Binary alloy on the flattened diamond lattice, with V₁, V₂, V₃ and W

The infinite flattened diamond lattice has sites (0,0,0), (1,1,1), repeated with periods (0,0,4), (2,0,2) and (0,2,2), with metric R² = 7x² + 7y² + z². Each site has an occupation n = 0 or 1, and H = Σ V nᵢnⱼ + Σ W nᵢnⱼnₖ, counting each pair once, with couplings labelled by symmetry class. A solute atom has n = 1, and a host atom n = 0. W acts on every image of the triangle (0,0,0), (1,1,1), (0,0,4) (4 per site).

class | R² | example | pairs per site
1 | 15 | (0,0,0) to (1,1,1) | 2
2 | 16 | (0,0,0) to (0,0,4) | 1
3 | 23 | (0,0,0) to (−1,1,3) | 2

Bound the least energy per site E₀ at each concentration θ from 0 to 1, for (V₁, V₂, V₃, W) = (3, 2, 1, 1), (8, 5, 1, −1) and (5, 4, −2, 2).

With spatial averages θ = ⟨n⟩, P = ⟨nᵢnⱼ⟩ and T = ⟨nᵢnⱼnₖ⟩, the energy per site is E = 2V₁P₁ + V₂P₂ + 2V₃P₃ + 4WT. An inequality that holds in every state of a small cluster can be averaged over all the cluster's symmetry images. That makes it a linear constraint on these moments in any configuration, periodic or not. Below, a, b, c, … are the values on a cluster's sites, in order, and brackets give the classes of their pairs. Coexisting domains of two structures attain the chord between their points (θ, E). Kanamori's method proves a chord to be E₀ by writing E minus the chord as a sum of nonnegative terms.

For (3, 2, 1, 1), E = 6P₁ + 2P₂ + 2P₃ + 4T. A search of periodic cells suggests these structures, with moments (θ, P₁, P₂, P₃, T):
I: the pure host; (0, 0, 0, 0, 0); E = 0
II: solute atoms only where z ≡ 0, 2 mod 7 (14-site cell, space group I4₁/amd); (2/7, 0, 0, 0, 0); E = 0
III: solute atoms only where z ≡ 0, 2 mod 5 (10-site cell, space group I4₁/amd); (2/5, 0, 0, 1/5, 0); E = 2/5
IV: solute atoms only where x ≡ 0 mod 2 (2-site cell, space group I-4m2); (1/2, 0, 1/2, 0, 0); E = 1
V: host atoms only where z ≡ 0, 2 mod 5 (10-site cell, space group I4₁/amd); (3/5, 1/5, 1/5, 2/5, 0); E = 12/5
VI: host atoms only where z ≡ 0, 2 mod 7 (14-site cell, space group I4₁/amd); (5/7, 3/7, 3/7, 3/7, 1/7); E = 34/7
VII: the pure solute; (1, 1, 1, 1, 1); E = 14

Chord I–II is exact, as E = 6P₁ + 2P₂ + 2P₃ + 4T ≥ 0.
On the 5-site cluster a (0,0,0), b (1,1,1), c (2,0,2), d (0,0,4), e (1,1,5), add these lines, whose means follow the arrows:
  −c − 2(b + d + e) → −7θ
  2de + ab + bc → 4P₁
  2be + ad → 3P₂
  2(bd + ce) → 4P₃
  cd − ac → 0, in a further class 4, with R² = 32
  −2(abd + bce + bde) → −6T
Over 2⁵ states the least sum is −2, so L₁ = 2 − 7θ + 4P₁ + 3P₂ + 4P₃ − 6T ≥ 0.
Chord II–III is exact, as E − ((7/2)θ − 1) = (1/2)L₁ + 4P₁ + (1/2)P₂ + 7T ≥ 0.
On the triangle a (0,0,0), b (1,1,1), c (0,0,4) [ab in class 1; ac in 2; bc in 3; abc in T], L₂ = ⟨(1−a)(1−b)(1−c)⟩ = 1 − 3θ + P₁ + P₂ + P₃ − T ≥ 0.
Chord III–IV is exact, as E − (6θ − 2) = 2L₂ + 4P₁ + 6T ≥ 0.
On (0,0,0), (1,1,1), (0,0,4) [ac in 2; bc in 3; abc in T], L₃ = ⟨c(1−a)(1−b)⟩ = θ − P₂ − P₃ + T ≥ 0.
Chord IV–V is exact, as E − (14θ − 6) = 6L₂ + 4L₃ + 6T ≥ 0.
On (0,0,0), (0,0,4) [in class 2], L₄ = ⟨(1−a)(1−b)⟩ = 1 − 2θ + P₂ ≥ 0.
On the sites of L₁, add:
  2b + a → 3θ
  −(ab + bc) → −2P₁
  −ad − 2be → −3P₂
  −2bd → −2P₃
  cd − ac → 0, in class 4
  2(abd + bce + bde) → 6T
Over 2⁵ states the least sum is 0, so L₅ = 3θ − 2P₁ − 3P₂ − 2P₃ + 6T ≥ 0.
Chord V–VI is exact, as E − ((43/2)θ − 21/2) = 9L₂ + 4L₃ + (3/2)L₄ + (3/2)L₅ ≥ 0.
On (0,0,0), (−1,1,3) [in class 3], L₆ = ⟨(1−a)(1−b)⟩ = 1 − 2θ + P₃ ≥ 0.
Chord VI–VII is exact, as E − (32θ − 18) = 6L₂ + 10L₃ + 6L₄ + 6L₆ ≥ 0.

The formation energies E − 14θ are −4 (II), −26/5 (III), −6 (IV), −6 (V) and −36/7 (VI). A linear program at fixed θ also bounds E₀, starting from the range that the one-site moment leaves each term alone (Fréchet's inequalities). The table gives its bound at the θ of II, III, IV, V and VI as larger clusters are admitted, and the worst gap there, relative to the 258/125 by which V beats a random arrangement with the same θ, which has E = 558/125.

θ | 2/7 | 2/5 | 1/2 | 3/5 | 5/7 | gap
each term alone (Fréchet) | 0 | 0 | 0 | 2 | 34/7 | 48%
plus L on ≤ 3 sites | 0 | 2/5 | 1 | 12/5 | 34/7 | 0
plus L on ≤ 5 sites | 0 | 2/5 | 1 | 12/5 | 34/7 | 0

For (8, 5, 1, −1), E = 16P₁ + 5P₂ + 2P₃ − 4T. The candidates are:
I: θ = 0, E = 0
II: θ = 2/7, E = 0
III: θ = 2/5, E = 2/5
IV: θ = 1/2, E = 5/2
V: θ = 3/5, E = 5
VIII: host atoms only where z ≡ 0 mod 3 (6-site cell, space group I4₁/amd); (2/3, 1/3, 1/3, 2/3, 1/3); E = 7
VII: θ = 1, E = 19

On (0,0,0), (1,1,1), (0,0,4) [ab in class 1; abc in T], L₇ = ⟨ab(1−c)⟩ = P₁ − T ≥ 0.
Chord I–II is exact, as E = 4L₇ + 12P₁ + 5P₂ + 2P₃ ≥ 0.
Chord II–III is exact, as E − ((7/2)θ − 1) = (1/2)L₁ + L₇ + 13P₁ + (7/2)P₂ ≥ 0.
On the tetrahedron a (2,0,2), b (1,−1,−1), c (0,0,0), d (1,1,1) [bc, cd, da in 1; ab in 3], one of a = b, b ≠ c, c ≠ d, d ≠ a must fail. Their failure rates obey (2θ − 2P₃) + 3(1 − 2θ + 2P₁) ≥ 1, or L₈ = 1 − 2θ + 3P₁ − P₃ ≥ 0.
Chord III–IV is exact, as E − (21θ − 8) = 5L₂ + 3L₈ + 2P₁ + T ≥ 0.
Chord IV–V is exact, as E − (25θ − 10) = 7L₂ + 2L₃ + 3L₈ + T ≥ 0.
Chord V–VIII is exact, as E − (30θ − 13) = 10L₂ + 6L₃ + L₄ + 2L₈ ≥ 0.
Chord VIII–VII is exact, as E − (36θ − 17) = 14L₂ + 12L₃ + 3L₄ + 2L₇ ≥ 0.
The formation energies E − 19θ are −38/7 (II), −36/5 (III), −7 (IV), −32/5 (V) and −17/3 (VIII).

For (5, 4, −2, 2), E = 10P₁ + 4P₂ − 4P₃ + 8T. The candidates are:
I: θ = 0, E = 0
IX: solute atoms only where z ≡ 0 mod 3 (6-site cell, space group I4₁/amd); (1/3, 0, 0, 1/3, 0); E = −4/3
X: solute atoms only where x + y − z ≡ 0, 5 mod 8 (4-site cell, space group C2/m); (1/2, 1/8, 0, 3/8, 0); E = −1/4
V: θ = 3/5, E = 6/5
VI: θ = 5/7, E = 38/7
VII: θ = 1, E = 18

Chord I–IX is exact, as E + 4θ = 4L₃ + 10P₁ + 8P₂ + 4T ≥ 0.
On (0,0,0), (1,1,1), (0,0,4) [ab in 1; bc in 3; abc in T], L₉ = ⟨b(1−a)(1−c)⟩ = θ − P₁ − P₃ + T ≥ 0.
Chord IX–X is exact, as E − ((13/2)θ − 7/2) = (7/2)L₈ + (1/2)L₉ + 4P₂ + (15/2)T ≥ 0.
Chord X–V is exact, as E − ((29/2)θ − 15/2) = 4L₄ + (7/2)L₈ + (1/2)L₉ + (15/2)T ≥ 0.
Chord V–VI is exact, as E − (37θ − 21) = 12L₂ + 14L₃ + 9L₄ + L₅ ≥ 0.
Chord VI–VII is exact, as E − (44θ − 26) = 10L₂ + 18L₃ + 12L₄ + 4L₆ ≥ 0.
The formation energies E − 18θ are −22/3 (IX), −37/4 (X), −48/5 (V) and −52/7 (VI).

The searches whose results were kept took 0.7 s.